Sturmian bounds for Li₂H₆¹¹⁺ as an uneven chain

Nuclei 1–8, of charges 1, 1, 3, 1, 1, 3, 1, 1, are fixed on the z axis at 0, 0.9, 1.5, 2.1, 2.7, 3.3, 3.9 and 4.8. An electron in ℝ³, at distances r₁, …, r₈ from them, has H = −½Δ − 1/r₁ − 1/r₂ − 3/r₃ − 1/r₄ − 1/r₅ − 3/r₆ − 1/r₇ − 1/r₈ in atomic units. We enclose its ground energy E.

Bounds are rounded outwards (lower ones down, upper ones up), and the ratios Mv/v up for E's lower bound and down for its upper one. Gaps and percentages of −E come from the printed bounds.

The point group D∞h makes the sites within {1,8}, {2,7}, {3,6} and {4,5} equivalent. The table gives the distances Rᵢⱼ, the potential of the other charges Zⱼ, and ⟨H⟩ (rounded up) in each nucleus's own 1s orbital. Distances, overlaps and matrices are shown rounded, but used unrounded.
site | to 1 | to 2 | to 3 | to 4 | to 5 | to 6 | to 7 | to 8 | Σ Zⱼ/Rᵢⱼ | 1s energy
1 | 0 | 0.9 | 1.5 | 2.1 | 2.7 | 3.3 | 3.9 | 4.8 | 5.33 | −5.19
2 | 0.9 | 0 | 0.6 | 1.2 | 1.8 | 2.4 | 3 | 3.9 | 9.34 | −6.83
3 | 1.5 | 0.6 | 0 | 0.6 | 1.2 | 1.8 | 2.4 | 3.3 | 7.22 | −11.4
4 | 2.1 | 1.2 | 0.6 | 0 | 0.6 | 1.2 | 1.8 | 2.7 | 11.4 | −7.95
Site 3 gives E ≤ −11.4, and merging all 12 units of charge gives E ≥ −72.

In the inner product of −½Δ + k²/2, k/rᵢ = Σₙ Pᵢₙ/n, where Pᵢₙ projects on the n² Sturmians of shell n about site i (hydrogen orbitals, all with exponent k). So H ≥ −k²/2 exactly when K = Σ ZᵢPᵢₙ/n is at most k (Birman–Schwinger). Past shell N, replacing 1/n by 1/(N+1) raises K and gives a lower bound on E, while replacing it by 0 gives an upper bound. As Σₙ Pᵢₙ = 1, either leaves a finite matrix.

For N = 1, K ≤ 6 + ½Σ ZᵢPᵢ₁, and that sum's nonzero eigenvalues are those of Mᵢⱼ = S(Rᵢⱼ)Zⱼ, with the overlap S(R) = (1+kR)e^(−kR). For a positive v, the top one lies between the least and greatest (Mv)ᵢ/vᵢ (Collatz–Wielandt). At k = 7.6, S(0.6) = 0.058, S(0.9) = 0.0084, S(1.2) = 0.0011 and the rest are under 0.0005. Here are M, with its columns summed over equivalent sites, and a v:
M | 1,8 | 2,7 | 3,6 | 4,5 | v | Mv/v
1 | 1.000 | 0.008 | <0.001 | <0.001 | 1 | 1.009
2 | 0.008 | 1.000 | 0.175 | 0.001 | 1 | 1.185
3 | <0.001 | 0.058 | 3.000 | 0.059 | 1 | 3.118
4 | <0.001 | 0.001 | 0.178 | 1.058 | 1 | 1.238
So K ≤ 6 + 3.118/2 ≤ 7.6, and E ≥ −28.88.
For the upper bound, K ≥ Σ ZᵢPᵢ₁. At k = 3.5, S(0.6) = 0.380, S(0.9) = 0.178, S(1.2) = 0.078, S(1.5) = 0.033, S(1.8) = 0.013, S(2.1) = 0.0054, S(2.4) = 0.0021, S(2.7) = 0.00082 and the rest are under 0.0005. Here are M, with its columns summed over equivalent sites, and a v:
M | 1,8 | 2,7 | 3,6 | 4,5 | v | Mv/v
1 | 1.000 | 0.178 | 0.099 | 0.006 | 0 | –
2 | 0.178 | 1.000 | 1.145 | 0.091 | 5 | 3.647
3 | 0.033 | 0.382 | 3.040 | 0.458 | 11 | 3.504
4 | 0.006 | 0.091 | 1.373 | 1.380 | 7 | 3.602
So K reaches 3.504 ≥ 3.5, and E ≤ −6.125.

More shells, with k tuned, give these bounds in interval arithmetic. Only functions invariant under D∞h are needed, as the ground state is positive.
N | functions | tail 12/(N+1) | lower | upper | gap/(−E) | time
1 | 4 | 6 | −28.2 | −6.1 | 187% | 20 ms
2 | 12 | 4 | −18.5 | −7.6 | 92% | 20 ms
3 | 24 | 3 | −15.1 | −8.9 | 52% | 30 ms
4 | 40 | 12/5 | −13.5 | −9.8 | 31% | 30 ms
6 | 84 | 12/7 | −12.4 | −10.9 | 13% | 30 ms
8 | 144 | 4/3 | −12.09 | −11.44 | 5.5% | 50 ms
12 | 312 | 12/13 | −11.94 | −11.75 | 1.6% | 0.1 s
16 | 544 | 12/17 | −11.903 | −11.826 | 0.65% | 0.3 s
20 | 840 | 4/7 | −11.890 | −11.849 | 0.35% | 0.8 s
From N = 12 to 20 the gap falls like N^−3.0. The upper bound passes site 3's −11.4 by N = 8. An uncertified Ritz calculation in 398 Gaussians gives −11.875.

A cut only misprices the weight beyond it. Here, uncertified, are the N = 20 trial state's weights ⟨Pᵢₙ⟩ in percent, the Gaussians' ⟨1/rᵢ⟩ = −∂E/∂Zᵢ, and the same derivative of the N = 2 lower bound.
site | n=1 | 2 | 3 | 4 | 5 | 6 | 7 | n>7 | ⟨1/rᵢ⟩ | at N=2
1 | <0.1 | 0.3 | 2.1 | 7.8 | 14.5 | 14.4 | 9.7 | 51.2 | 0.468 | 1.91
2 | 4.5 | 15.4 | 19.2 | 10.3 | 6.0 | 8.8 | 10.5 | 25.3 | 0.925 | 2.05
3 | 37.1 | 11.3 | 6.7 | 7.7 | 10.8 | 9.9 | 5.7 | 10.8 | 1.76 | 3.81
4 | 17.3 | 23.5 | 26.1 | 12.1 | 11.9 | 1.5 | 2.6 | 5.0 | 1.47 | 2.06
So ⟨−½Δ⟩ ≈ −11.87 + 2×0.468 + 2×0.925 + 6×1.76 + 2×1.47 ≈ 4.4. Cutting only some sites from 20 shells to 2 drops the lower bound from −11.89 to −13.81 for {3,6} (16% of −E), −13.32 for {1,8} (12%), −12.71 for {2,7} (6.9%) and −12.27 for {4,5} (3.2%).

Taking one nucleus away, with the others fixed, releases its repulsion less the rise in E:
removed | N | new E | repulsion lost | net energy released
1 | 16 | [−11.480, −11.425] | [5.331, 5.332] | [4.866, 4.963]
2 | 16 | [−11.304, −11.233] | [9.339, 9.340] | [8.68, 8.80]
3 | 16 | [−9.950, −9.881] | [21.659, 21.660] | [19.65, 19.77]
4 | 16 | [−10.812, −10.723] | [11.402, 11.403] | [10.23, 10.37]
Losing nucleus 3 provably releases most among these.